A moment bootstrap for the Hubbard model on the face-centred cubic lattice at n = 1

Spin-½ electrons move on an infinite three-dimensional lattice. The bond vectors, in the lattice basis, are (1,0,0), (0,1,0), (0,0,1), (1,0,−1), (1,−1,0), (0,1,−1). Each site has twelve bonds.

  H = −Σ_bonds t T_ij + Σ_sites U d_i,

with T_ij = Σ_σ (c†_iσ c_jσ + h.c.), n_i = n_i↑ + n_i↓ and d_i = n_i↑ n_i↓. Here t = 1 and U = 2. There is n = 1 electron per site, and e is the ground-state energy per site. Which families of operators raise the lower bound on e most?

Bounds on e are rounded outwards (lower ones down, upper ones up). Gaps and percentages come from the rounded bounds.

For any operators O_a, the matrix ⟨O_a† O_b⟩ is positive semidefinite. The expectation values (moments) of a ground state averaged over the symmetries of H obey this. So the least energy of all symmetric moments that do, and that have the given density, is a lower bound, which a sum of squares certifies. Sites are named by position, so 100 is the site at (1,0,0). The equation of motion
  [c↑(111), H] = −[c↑(011) + c↑(012) + c↑(021) + c↑(101) + c↑(102) + c↑(110) + c↑(112) + c↑(120) + c↑(121) + c↑(201) + c↑(210) + c↑(211)] + 2 n↓(111) c↑(111)
suggests which O to try.

Positive density matrices on single bonds, kept throughout, give e ≥ −11.5105. At that optimum the amplitudes g = ⟨c†_i↑ c_j↑⟩ around a site have Σg² = 12 × 0.4996² ≈ 2.995, above Pauli's limit ⟨n↑⟩(1 − ⟨n↑⟩) = 0.500 × 0.500 ≈ 0.250. Operators are taken from windows: those of radius 0 and 1, counted in bonds, around the sites 001 010 011 100 101 110 hold 6 and 38 sites. Taking as O every c_i and c†_i in the largest window gives −2.9015. That optimum has Σg² = 12 × 0.1215² ≈ 0.177. The site is empty, spin up, spin down or doubly occupied with probabilities 0.0075, 0.4925, 0.4925 and 0.0075, for which Cauchy–Schwarz allows 0.4925(√0.0075 + √0.0075)² ≈ 0.015, so no state has these moments. Adding b_iσ = (2n_i,−σ − 1)c_iσ gives −2.4816.

Upper bounds come from trial states. Uncorrelated sites, filled at random so as to minimize just the on-site terms, have energy 0. A Hartree–Fock state with no appreciable local spins and about equal densities on all sites gives e ≤ −2.1132. Separate rods holding 13/24 of the bonds, in matrix-product states of bond dimension 50, give e ≤ −1.4020. A gap is the distance from a lower bound to −2.1132, relative to the energy 2.1132 gained over the uncorrelated sites.

Each round now tries every remaining family and keeps the best. One-site operators fill the window of radius 1, and the others that of radius 0, which has 12 bonds. Here a pair i, j is a bond; a triple i, j, k is any three connected sites; l is two bonds from i; ñ_i = n_i − 1; S is the spin. Adjoints and all spin components are included. The 4-site ρ is the density matrix of the sites 000 001 010 100. A ground state also has ⟨[H, O]⟩ = 0, which is tried for number-conserving O of low degree whose equation needs no new moments. Each entry is the rise of the rounded lower bound, in percent of the distance 0.3684 from −2.4816 to the upper bound, and 0 stands for anything under 0.05.
family | new moments at first | round 1 | round 2 | round 3
{n_i, n_i², S_i, c†_i c_j} | 80 | 0 | 0 | 0
{c_i c_i, c_i c_j} | 28 | 0 | 0 | 0
ñ_i c_j | 47 | 0 | 0.1 | 0.1
S_i c_j | 49 | 0.3 | kept | kept
c†_i c_j c_j | 48 | 0 | 0 | 0
S_i S_j | 7 | 0 | 0 | 0
ñ_i ñ_j | 5 | 0 | 0 | 0
S_i b_j | 49 | 0.3 | 0.4 | kept
c†_i c_j c_k | 266 | 0 | 0.1 | 0.1
c_i c_j c_k | 51 | 0 | 0 | 0
c†_i c_l | 5 | 0 | 0 | 0
c_i c_l | 3 | 0 | 0 | 0
4-site ρ | 69 | 0 | 0 | 0.1
⟨[H, O]⟩ = 0 | 0 | no equations | no equations | no equations

In the ladder each row adds to those above it. The last columns are some uncertified means at one optimum. Sums and limits use their unrounded values.
added | moments | largest matrix | seconds for this solve alone | lower bound | gap | d_i | T_ij | S_i·S_j | Σg² | its Cauchy–Schwarz limit
bonds only | 10 | 4 | <0.1 | −11.5105 | 445% | 0.240 | 1.998 | −0.391 | 2.995 | 0.250
c_i | 20 | 38 | <0.1 | −2.9015 | 37% | 0.008 | 0.486 | −0.739 | 0.177 | 0.015
b_i | 40 | 76 | 0.1 | −2.4816 | 17% | 0.189 | 0.477 | −0.191 | 0.170 | 0.235
S_i c_j | 89 | 100 | 0.3 | −2.4804 | 17% | 0.192 | 0.477 | −0.027 | 0.171 | 0.236
S_i b_j | 142 | 124 | 1 | −2.4789 | 17% | 0.193 | 0.478 | −0.029 | 0.171 | 0.237
c†_i c_j c_k | 436 | 244 | 15 | −2.4784 | 17% | 0.194 | 0.478 | −0.028 | 0.171 | 0.237
all the others at once | 691 | 292 | 24 | −2.4775 | 17% | 0.195 | 0.478 | −0.027 | 0.171 | 0.238
A spin with twelve neighbours has Σ_j S_i·S_j ≥ −3.5. In the row 'b_i', a site holds a spin with probability 0.622, which allows −2.177, yet the sum is −2.295. The later rows respect this to 0.01.

From the bound −2.4784 after round 3, leaving out c_i costs 2.2293; b_i costs 0.3308; S_i c_j costs 0.0020; S_i b_j costs 0.0015; c†_i c_j c_k costs 0.0005.

The gap 0.3643 of the best bound splits among the terms of H by the difference of their uncertified means:
term | coefficient per site | mean in the bound | in the best trial state | part of the gap
d_i | 2 | 0.1951 | 0.2500 | 0.110
T_ij | −6 | 0.4779 | 0.4355 | 0.254

Result: −2.4775 ≤ e ≤ −2.1132, a gap of 17%.